Second-order bounds on the number of promoted electrons in thioketene

Thioketene, H₂CCS, is planar (yz), with C–C′–S in that order along the twofold axis z. It has C–H = 1.09 Å, C–C′ = 1.31 Å, C′–S = 1.56 Å and ∠HCC′ = 121°. Ĥ is the Coulomb Hamiltonian of 16 electrons (14 more are frozen) in 11 orbitals: 6a₁² 7a₁² 8a₁² 2b₂² 9a₁² 2b₁² 3b₂² 3b₁² of Hartree–Fock (RHF) in cc-pVDZ, and the lowest 3 of the 6 virtual combinations closest to the STO-3G space. Its rounded integrals define a finite-basis problem, not the continuum one. Energies are in Eh, with totals counted from E(RHF) = −474.381 Eh. The Fock levels are 6a₁ −1.111 (42% on C′), 7a₁ −0.990 (33% on C′), 8a₁ −0.711 (44% on C), 2b₂ −0.623 (49% on C), 9a₁ −0.585 (65% on S), 2b₁ −0.499 (46% on C′), 3b₂ −0.423 (65% on S), 3b₁ −0.326 (56% on S), 4b₂ 0.145 (58% on C′), 4b₁ 0.273 (49% on C′) and 10a₁ 0.463 (46% on S). Percentages are uncertified weights of orbitals on sets of like atoms and, below, of vectors in excitations i → a of the RHF determinant (only the largest are listed).

ψ is the lowest of 2377 ¹A₁ states (in C₂v), and A is the number of promoted electrons, the total occupation of the orbitals that RHF leaves empty. Operators are projected on these states. Enclose ⟨A⟩ in ψ with a width quadratic in the error of the trial states φ: configuration interaction truncated by excitation rank. A sharp floor under the second level may be used. Bounds are rounded outwards. Widths are taken from the printed bounds; other table entries, intermediate steps and diagnostics use unrounded values.

As exceptions, shares of the width and ratios quoted in the text come from the printed numbers. The bound s on the sine of φ's angle to ψ is rounded up.

The one-electron matrix of A has the rounded eigenvalues 0 (×8), 1 (×3). Filling the unrounded ones from either end with 8 pairs gives A₋ = 0 ≤ A ≤ A₊ = 6. The second ¹A₁ level (58% 3b₂ → 4b₂), rounded down, is β = 0.212. A verified Cholesky factorization of Ĥ − β plus a rank-one term proves that only ψ lies below it (this step needs the whole matrix, and is not timed below). Let E and a be the means in φ, r = (Ĥ − E)φ, σ = ‖r‖ and f = (A − a)φ. By Temple and Eckart, the sine of φ's angle to ψ is at most s = σ/√(σ² + (β − E)²).

For x ⊥ φ, subtracting [Ĥ, |x⟩⟨φ| − |φ⟩⟨x|] from A leaves ⟨A⟩ unchanged since ψ is an eigenstate (the hypervirial theorem). In φ, the mean becomes a′ = a − 2⟨r, x⟩ and the spread ρ = ‖f − Kx‖, where K is Ĥ − E projected off φ. Splitting ψ along and across φ then puts ⟨A⟩ between a′ ∓ 2sρ + s²(A∓ − a′ ∓ 2σ‖x‖), and solving Kx ≈ f removes the term linear in s.

CISDTQ has E = −0.0871 and σ = 0.02193, so s = 0.02193/√(0.02193² + 0.2991²) ≈ 0.0732. It has a = 0.1578, ‖f‖ = 0.5512 and ⟨r, f⟩ = 0. On f, K has mean 1.1168 and root mean square 1.2236, so the best multiple is x = (1.1168/1.2236²) f = 0.746 f, with ρ = 0.5512×√(1 − (1.1168/1.2236)²) ≈ 0.225. With x minimizing ρ among m vectors f, Kf, …:
m | ms | ρ | ‖x‖ | a′ | 2sρ | lower | upper
0 | – | 0.551 | 0 | 0.1578 | 0.0806 | 0.07 | 0.27
1 | 30 | 0.225 | 0.411 | 0.1578 | 0.0329 | 0.123 | 0.223
2 | 46 | 0.129 | 0.530 | 0.1591 | 0.0189 | 0.139 | 0.210
4 | 68 | 0.0492 | 0.618 | 0.1585 | 0.00720 | 0.150 | 0.198
8 | 120 | 0.0123 | 0.653 | 0.1586 | 0.00179 | 0.155 | 0.192
16 | 150 | 0.000465 | 0.660 | 0.1586 | 6.80×10⁻⁵ | 0.157 | 0.191
32 | 200 | 1.47×10⁻⁷ | 0.660 | 0.1586 | 2.15×10⁻⁸ | 0.157 | 0.191

At m = 8 the bounds are 0.1586 − 0.00179 − 0.00535×(0.159 + 0.029) and 0.1586 + 0.00179 + 0.00535×(5.841 + 0.029). The two terms in ρ are then 9.7% of the width, against 81% at m = 0. The last x is 25% 3b₂² → 4b₂², 15% 3b₁² → 4b₁² and 10% 2b₁ 3b₁ → 4b₁², and its largest contributions to a′ − a are 0.00012 (9a₁ 3b₂² 3b₁² → 4b₂² 4b₁² 10a₁), 6.8×10⁻⁵ (9a₁² 3b₂² 3b₁ → 4b₂² 4b₁ 10a₁²) and 5.8×10⁻⁵ (9a₁² 2b₁ 3b₂² → 4b₂² 4b₁ 10a₁²).

Diagonalization gives 0.1589, from which these errors are counted. Each row uses the first m within 15% of its best width, and the last column divides its width by 0.159, the distance from RHF's 0 to the uncertified true 0.159 (A₋ or A₊ marks a bound no better than that):
φ | dimension | σ | s | error of a | of the last a′ | width at m = 0 | m used | lower | upper | relative width
RHF | 1 | 0.336 | 0.846 | −0.16 | −0.16 | 4.3 | 0 | A₋ | 4.3 | 27
CISD | 97 | 0.115 | 0.366 | −0.030 | −0.011 | 1.3 | 4 | 0.07 | 0.99 | 5.8
CISDT | 449 | 0.0874 | 0.284 | −0.018 | −0.0064 | 1.0 | 4 | 0.10 | 0.66 | 3.5
CISDTQ | 1281 | 0.0219 | 0.0732 | −0.0011 | −0.00025 | 0.20 | 8 | 0.155 | 0.192 | 0.23
CISDTQ5 | 2049 | 0.00917 | 0.0307 | −0.00022 | −4.3×10⁻⁵ | 0.075 | 16 | 0.1586 | 0.1644 | 0.036

For RHF the commutator gains less than 15%. From CISD to CISDTQ5, s falls 12-fold, the plain width 17-fold and the corrected one 160-fold. Every other configuration has A ≥ 1, so the RHF determinant has a weight of at least 0.8356 in ψ. The largest changes of occupation from RHF are 2b₁ −0.032, 3b₂ −0.052, 3b₁ −0.038, 4b₂ +0.063 and 4b₁ +0.071 (uncertified).

Changing C′–S from 1.56 Å, with new orbitals, CISDTQ5 gives:
C′–S | RHF | range | s | m | ρ | a′ | lower | upper
1.40 Å | 0 | [0, 6] | 0.016 | 16 | 0.00012 | 0.1241 | 0.1241 | 0.1256
1.80 Å | 0 | [0, 6] | 0.057 | 16 | 0.0010 | 0.219 | 0.217 | 0.238
2.10 Å | 0 | [0, 6] | 0.085 | 16 | 0.0027 | 0.340 | 0.336 | 0.382
2.50 Å | 0 | [0, 6] | 0.12 | 16 | 0.010 | 0.332 | 0.324 | 0.405

So ⟨A⟩ rises at each step up to 2.10 Å.